Is Seidl's plan optimal for four particles with a Gaussian repulsion?

On a continuous line, the unit cells from x = 0 to 10 have constant densities ρ = A 0.2, B 0.25, C 0.3, D 0.4, E 0.55, F 0.8, G 0.55, H 0.4, J 0.3, K 0.25. Pairs at distance d repel with w = exp(−d²/30.25). V is the least mean repulsion of any plan, a joint distribution of the 4 positions with density ρ.

Bounds on V are rounded outwards (lower ones down, upper ones up), and percentages come from the printed numbers. Numbers after “at least” are rounded down, and those after “within” up, as is the constant κ.

With ∫xρ = 21 and ∫x²ρ ≈ 133.033, the mean d² of a pair is at most (2/3)(133.033 − 441/4) ≈ 15.19, which would need a fixed centre of mass. As w is falling and convex in d², V ≥ 3.631.

The running totals of ρ are 0.2, 0.45, 0.75, 1.15, 1.7, 2.5, 3.05, 3.45, 3.75, 4. Seidl's plan puts particles where they reach t, t + 1, t + 2 and t + 3, for t uniform in (0, 1), moving linearly through
t | positions | repulsion, at the unrounded positions
0 | 0, 3.63, 5.38, 6.91 | 3.768
0.05 | 0.25, 3.75, 5.44, 7 | 3.837
0.15 | 0.75, 4, 5.56, 7.25 | 3.956
0.2 | 1, 4.09, 5.63, 7.38 | 4.012
0.45 | 2, 4.55, 5.94, 8 | 4.191
0.5 | 2.17, 4.64, 6, 8.17 | 4.196
0.7 | 2.83, 5, 6.36, 8.83 | 4.196
0.75 | 3, 5.06, 6.45, 9 | 4.191
1 | 3.63, 5.38, 6.91, 10 | 4.012
Integrating over t gives V ≤ 4.08863. The plan would be optimal if w were convex in d, but w is concave below d ≈ 3.89. The tangent at d = 6.17 stays under w down to 0, and using it on that stretch makes w convex and gives V ≥ 3.66299. The two differ because neighbours come within 1.37.

A plan on cell centres becomes a continuous one, with the same distances, when all particles slide together across their cells. This one gives V ≤ 4.045:
probability | cells | d | repulsion, rounded
0.15 | AFFH | 5, 5, 7, 0, 2, 2 | 0.438 + 0.438 + 0.198 + 1.000 + 0.876 + 0.876 = 3.826
0.05 | AFGG | 5, 6, 6, 1, 1, 0 | 0.438 + 0.304 + 0.304 + 0.967 + 0.967 + 1.000 = 3.980
0.25 | BEGH | 3, 5, 6, 2, 3, 1 | 0.743 + 0.438 + 0.304 + 0.876 + 0.743 + 0.967 = 4.071
0.1 | CEFJ | 2, 3, 6, 1, 4, 3 | 0.876 + 0.743 + 0.304 + 0.967 + 0.589 + 0.743 = 4.222
0.05 | CEFK | 2, 3, 7, 1, 5, 4 | 0.876 + 0.743 + 0.198 + 0.967 + 0.438 + 0.589 = 3.811
0.05 | CEGJ | 2, 4, 6, 2, 4, 2 | 0.876 + 0.589 + 0.304 + 0.876 + 0.589 + 0.876 = 4.110
0.1 | CFFK | 3, 3, 7, 0, 4, 4 | 0.743 + 0.743 + 0.198 + 1.000 + 0.589 + 0.589 = 3.862
0.15 | DDGJ | 0, 3, 5, 3, 5, 2 | 1.000 + 0.743 + 0.438 + 0.743 + 0.438 + 0.876 = 4.238
0.1 | DEFK | 1, 2, 6, 1, 5, 4 | 0.967 + 0.876 + 0.304 + 0.967 + 0.438 + 0.589 = 4.141

For a lower bound, take any plan and round each coordinate up or down at random, independently and without bias, to a mesh of spacing h. That adds a variance of h²/6 on average, so if w″ ≤ κ the repulsion rises by at most κh²/6 for each pair, or κh² in all. Here w″ peaks at d² = 45.375, and κ = 0.0296 suffices. Whatever the plan, each cell's weight goes equally to its ends, giving node occupations m. So for any potential u on the nodes, the rounded plan costs at least the mesh bound, Σmu + min(repulsion − Σu), minimized over all their configurations. For h = 1, with an optimal u rounded:
x = 0, 1, 2, 3, 4, 5, 6, 7, 8, 9, 10: m = 0.1, 0.225, 0.275, 0.35, 0.475, 0.675, 0.675, 0.475, 0.35, 0.275, 0.125; u = 0, 0.38, 0.791, 1.157, 1.437, 1.562, 1.531, 1.35, 1.031, 0.638, 0.237
Rounded down, Σmu is 4.6855 and the minimum is −0.6930, with particles at 1, 5, 6 and 8.

Finer meshes, with upper bounds from sliding plans across cells of side h (the best of which stands for V in gap/V), give
h | nodes | mesh bound | κh², rounded up | V ≥ | V ≤ | gap/V | time
1 | 11 | 3.992 | 0.030 | 3.962 | 4.045 | 2.1% | 0.02 s
1/2 | 21 | 4.0156 | 0.0074 | 4.0082 | 4.0284 | 0.50% | 0.03 s
1/4 | 41 | 4.0212 | 0.0019 | 4.0193 | 4.0246 | 0.13% | 0.2 s
1/8 | 81 | 4.02282 | 0.00047 | 4.02235 | 4.02364 | 0.032% | 2 s
1/16 | 161 | 4.02320 | 0.00012 | 4.02308 | 4.02341 | 0.0082% | 17 s

In the finest mesh plan, particles can coincide, and the centre of mass has variance 0.12, against 0.51 in Seidl's. A particle's mean distance to its nearest neighbour, by its cell, is (uncertified)
cell | A | B | C | D | E | F | G | H | J | K
Seidl's plan | 3.37 | 2.82 | 2.32 | 1.81 | 1.43 | 1.48 | 1.43 | 1.81 | 2.32 | 2.82
mesh plan | 4.81 | 3.25 | 1.97 | 0.64 | 1.62 | 0.55 | 1.26 | 1.33 | 2.39 | 3.86

The best of these bounds are 4.02308 ≤ V ≤ 4.02341, so Seidl's plan is too high by at least 1.6%. Changing the range in w = exp(−d²/s), and taking the better of the mesh h = 1/8 and the bounds from Seidl's plan:
s | V ≥ | V ≤ | Seidl's plan | which is
2.25 | 0.6229 | 0.6282 | 0.6282 | within 0.86%, but not proved optimal
12.25 | 2.7360 | 2.7382 | 2.7620 | too high by at least 0.86%
81 | 5.0573 | 5.0581 | 5.1168 | too high by at least 1.1%
272.25 | 5.6833 | 5.6837 | 5.7091 | too high by at least 0.44%